The transverse-field Ising model on an open chain of 6, at Γ = 3

With Pauli matrices on 6 sites, H = C − Γ Σ Xᵢ and C = Σ J ZᵢZⱼ over 5 bonds:
J = 2 on 1–2, 5–6
J = 1 on 2–3, 4–5
J = −1 on 3–4
Bound the lowest energy E₀.

Bounds are rounded outwards (lower ones down, upper ones up), and the values g(b) are rounded down before they are summed. Errors come from the printed bounds.

C is least, −7, in 2 configurations, such as {2,5} down. So −7 − 6×3 = −25 ≤ E₀ ≤ −18, the energy with every X = 1. Give each site half of its bonds' energy, of size at most ½Σ|J|. Xᵢ anticommutes with that, so E₀ ≥ −4×√(3² + 1²) − 2×√(3² + 1.5²) ≥ −19.358.

No off-diagonal element is positive, so E₀ ≥ min Hψ/ψ over configurations, for any ψ > 0 (Barta). Take ψ = r^(C/2) with r = 0.85. If flipping site i raises C by 2bᵢ, then Hψ/ψ = Σ g(bᵢ) with g(b) = −b/2 − 3×0.85ᵇ, which is at least −3.343 at b = 3, −3.168 at 2, −3.05 at 1, −3 at 0, −3.03 at −1, −3.153 at −2, −3.385 at −3. The worst configuration at each value of C:
C | configurations | down spins of the worst | Hψ/ψ
−7 | 2 | {2,5} | 2g(3) + 4g(2) ≥ −19.358
−5 | 6 | {1,3,5} | 2g(3) + 2g(2) + 2g(0) ≥ −19.022
−3 | 10 | {1,3,4} | g(3) + 3g(2) + g(−1) + g(−2) ≥ −19.03
−1 | 14 | {2} | g(3) + 2g(2) + g(0) + g(−2) + g(−3) ≥ −19.217
1 | 14 | {1,3} | g(3) + g(2) + g(0) + 2g(−2) + g(−3) ≥ −19.202
3 | 10 | {2,3} | g(2) + g(1) + 3g(−2) + g(−3) ≥ −19.062
5 | 6 | {} | 2g(0) + 2g(−2) + 2g(−3) ≥ −19.076
7 | 2 | {1,2,3} | 4g(−2) + 2g(−3) ≥ −19.382
So Barta's bound is E₀ ≥ −19.382.

The eigenvector certifies −18.90847 ≤ E₀ ≤ −18.90846. It has mean X ≈ 0.95, and weight ≈ 0.093 on the 2 minima of C. Optimized Barta and Rayleigh bounds, with sizes counted after symmetry, and errors from that upper end relative to the 0.90846 that it gains below −18:
  log ψ ∝ C (1 parameter): −19.363 (50%) and −18.9027 (0.63%)
  a weight per bond (3 parameters): −19.351 (49%) and −18.9029 (0.61%)
  + ZᵢZⱼ at distance 2 (5 parameters): −18.969 (6.7%) and −18.90832 (0.015%)
  + all ZᵢZⱼ (9 parameters): −18.9152 (0.74%) and −18.90846 (<0.01%)
  + any function of each bᵢ (9 parameters): −18.9152 (0.74%) and −18.90846 (<0.01%)
Minimizing ⟨H⟩ subject only to ⟨O†O⟩ ≥ 0 needs no enumeration. It gives −18.920 (1.3%; 30 moments) with O spanned by 1 and single Paulis, −18.920 (1.3%; 44 moments) with bond ZZ too and −18.90847 (<0.01%; 158 moments) with all bond strings.

The two simple lower bounds at other fields, each retuned:
Γ | anticommutation ≥ | r | Barta ≥ | E₀ ≤
0.25 | −7.17 | 0.4 | −7.20 | −7.08
1 | −9.27 | 0.658 | −9.31 | −8.59
10 | −60.43 | 0.9514 | −60.43 | −60.27